Weighted clusters for the spin-1/2 Heisenberg model in a field on the columnar dimer square lattice, J = (1, 0.3, 0.5), h = 1.2

Spins 1/2 sit on the infinite columnar dimer square lattice. Its 2D cell has two sites (A1, A2), and A2(−1,0) is A2 shifted by (−1,0) cells. Each cell's four bonds form three symmetry classes:
class 1, J₁ = 1: A1–A2 (making dimers)
class 2, J₂ = 0.3: A1–A2(−1,0) (making dimers)
class 3, J₃ = 0.5: A1–A1(0,1), A2–A2(0,1) (making chains)
H = Σ J Sᵢ·Sⱼ − h Σ Sᶻᵢ counts each bond once, with h = 1.2 and ħ = 1. Bound the ground-state energy per site, e.

Bounds are rounded outwards (lower ones down, upper ones up). Unless stated otherwise, gaps and percentages come from the printed numbers.

Let c₁, c₂, c₃ be the means of ⟨S·S⟩ over each class and m that of ⟨Sᶻ⟩ over the sites. Then e = 0.5 c₁ + 0.15 c₂ + 0.5 c₃ − 1.2 m. Let each bond take the field (12/23)|J| from each end. One bond splits by its total Sᶻ, with levels −0.75, 0.25, −25/92, 71/92 in class 1; −0.225, 0.075, −15/184, 213/920 in class 2; −0.375, 0.125, −25/184, 71/184 in class 3. Term by term, e ≥ −(1/2) × 0.75 − (1/2) × 0.225 − 0.375 = −0.8625.

Any state bounds e from above. These repeat a unit along the given cell vectors, perhaps with commuting or disjoint gates on top, so that interval arithmetic can evaluate them on the infinite lattice.
optimized unit | repeated by | e ≤
four unentangled spins | (1,0) (0,2) | −0.4440
four spins with 8 commuting gates exp(−iθSᶻSᶻ), one a bond, in local axes | (1,0) (0,2) | −0.4999
one 14-site and one 10-site cluster | (2,−4) (1,4) | −0.5045
one 16-site cluster joined by four 4-site gates | (2,0) (0,4) | −0.5115

For Anderson's cluster bound, spread one cell's total couplings, 1 for c₁, 0.3 for c₂, 1 for c₃ and −2.4 for m, over the matching terms in a cluster, to make an operator W. Averaged over its symmetry copies, ⟨W⟩ = 2e in the ground state, so e ≥ λ/2 for its lowest eigenvalue λ. The weights can be tuned, and other terms added with weights that cancel over equivalent places, since neither changes that average. These are five of 38 clusters tried with tuned weights, each the best trade-off of bound and simplicity in its size range, except IV, picked as a weaker contrast:
I, A1 with its four neighbours and two further sites: A1, A2(−1,0), A2, A1(0,1), A1(0,−1), A2(0,1), A2(0,−1)
II, a class-1 bond with its six neighbours: A1, A2, A1(1,0), A2(−1,0), A1(0,1), A1(0,−1), A2(0,1), A2(0,−1)
III, a square with its eight neighbours: A1, A2, A2(0,1), A1(0,1), A1(0,−1), A2(0,−1), A1(0,2), A2(0,2), A1(1,0), A2(−1,0), A1(1,1), A2(−1,1)
IV, a square with its eight neighbours: A1, A1(0,1), A2(−1,1), A2(−1,0), A1(0,−1), A1(0,2), A2(−1,−1), A2(−1,2), A2, A1(−1,0), A2(0,1), A1(−1,1)
V, a class-3 bond with its six neighbours and six further sites: A1, A1(0,1), A2(−1,0), A2(−1,1), A2, A2(0,1), A1(0,−1), A1(0,2), A2(0,−1), A2(0,2), A1(−1,0), A1(−1,1), A1(1,0), A1(1,1)

The table has certified lower bounds on e, with the number of free weights in brackets. The gap is from a row's best bound to the best trial state's energy, relative to that energy's magnitude, 0.5115.
cluster | sites | bonds by class | equal weights | tuned weights | added pair terms | added three-site terms | gap | seconds
I | 7 | 3+1+4 | −0.5943 | −0.5455 (6) | −0.5423 (14) | −0.5421 (40) | 6.0% | 0.7
II | 8 | 3+2+4 | −0.6254 | −0.5385 (3) | −0.5368 (5) | −0.5367 (9) | 4.9% | 1
III | 12 | 4+4+8 | −0.5962 | −0.5299 (5) | −0.5268 (17) | −0.5259 (73) | 2.8% | 20
IV | 12 | 4+4+8 | −0.6149 | −0.5357 (5) | −0.5304 (17) | −0.5282 (73) | 3.3% | 10
V | 14 | 6+4+9 | −0.5578 | −0.5277 (15) | −0.5241 (73) | not run | 2.5% | 51
On V, tuned weights close 65% of the gap from −0.5578 and added pair terms 7.8%.

Number the sites of III from 1 to 12. Each row's terms share its weight evenly.
for | terms | equal weight | mean in a ground state of that W | tuned weight
c₁ | 1–2, 3–4 | 0.5 | −0.572 | 0.85
c₁ | 5–6, 7–8 | 0.5 | −0.665 | 0.15
c₂ | 1–10, 2–9, 3–11, 4–12 | 0.3 | −0.128 | 0.3
c₃ | 1–4, 2–3 | 0.25 | −0.227 | 0.5
c₃ | 1–5, 2–6, 3–8, 4–7 | 0.5 | −0.239 | 0.51
c₃ | 9–11, 10–12 | 0.25 | 0.162 | −0.01
m | 1, 2, 3, 4 | −0.8 | 0.029 | −1.89
m | 5, 6, 7, 8 | −0.8 | 0.018 | −0.4
m | 9, 10, 11, 12 | −0.8 | 0.453 | −0.11
Equal weights let m be 0.018 on site 5 but 0.453 on the equivalent site 9. Tuning gives these two terms the weights −0.10 and −0.028, and both means become 0.172 in a mixture of the tuned W's lowest states. For total Sᶻ = 1, 2, 3, 4, 5, W's lowest levels are −1.0499, −1.0598, −1.0603, −1.0415, −0.9475, and no other sector goes below the least of them. With these rounded weights, interval Cholesky factorization proves W ≥ −1.0603, so e ≥ −0.5302. The table's −0.5299 comes from a separate certificate, with the weights tuned to seven decimals.

That optimum still tells apart operators that the lattice makes equivalent. Added terms equalize the sets (a), (b) and (c) in turn, each the best of up to four tried, using four of the twelve further free weights.
set | added terms | mean just before its turn | weight
(a) | SˣSˣ + SʸSʸ on 1–12, 2–11, 3–9, 4–10 | 0.177 | −0.08
(a) | SˣSˣ + SʸSʸ on 5–10, 6–9, 7–12, 8–11 | 0.220 | 0.08
(b) | Sᶻ₁Sᶻ₄, Sᶻ₂Sᶻ₃ | −0.018 | −0.04
(b) | Sᶻ₃Sᶻ₈, Sᶻ₄Sᶻ₇, Sᶻ₁Sᶻ₅, Sᶻ₂Sᶻ₆ | −0.017 | −0.06
(b) | Sᶻ₉Sᶻ₁₁, Sᶻ₁₀Sᶻ₁₂ | 0.003 | 0.1
(c) | SˣSˣ + SʸSʸ on 1–2, 3–4 | −0.288 | 0.35
(c) | SˣSˣ + SʸSʸ on 5–6, 7–8 | −0.292 | −0.35
The nine earlier weights are now 0.67, 0.33, 0.3, 0.51, 0.54, −0.05, −1.88, −0.4, −0.12. With this rounding, W ≥ −1.0546, so e ≥ −0.5273, a gain of 0.0029. With unrounded weights, the three steps bring 53%, 33% and 14% of the gain. The table's −0.5268 comes from a separate certificate, with all 17 free weights tuned to seven decimals.

The best lower bound is the table's entry for V with added pair terms, whose certificate isn't printed. So −0.5241 ≤ e ≤ −0.5115, which is 0.0675 to 0.0801 below the unentangled state's −0.4440. Diagonalizing 16 sites with periods (2,0) (0,4) gives an uncertified −0.5216.
uncertified mean | optimum of cluster V | best trial state | difference × coefficient in e
c₁ | −0.3310 | −0.3270 | 0.0020
c₂ | −0.1742 | −0.1545 | 0.0030
c₃ | −0.2271 | −0.2095 | 0.0088
m | 0.1824 | 0.1834 | −0.0012
The last column adds up to 0.0126, which is cluster V's gap.

Retuning cluster III, without added terms, at other values of h gives these bounds, beside its uncertified means:
h | e ≥ | c₁ | c₂ | c₃ | m
0.45 | −0.4562 | −0.55 | −0.21 | −0.27 | 0.03
0.7 | −0.4686 | −0.49 | −0.24 | −0.27 | 0.07
0.95 | −0.4921 | −0.42 | −0.24 | −0.26 | 0.12
1.45 | −0.5811 | −0.25 | −0.15 | −0.18 | 0.24
1.7 | −0.6456 | −0.16 | −0.10 | −0.13 | 0.29
2.2 | −0.8209 | 0.08 | 0.08 | 0.08 | 0.42
Used as a trial state at another h, the original ground state has energy e + (−m)(h − 1.2), which can't be below that row's bound. Since e ≤ −0.5115, h = 1.7 gives m ≤ (−0.6456 + 0.5115)/(−0.5) ≤ 0.269 and h = 0.7 gives m ≥ (−0.4686 + 0.5115)/0.5 ≥ 0.085.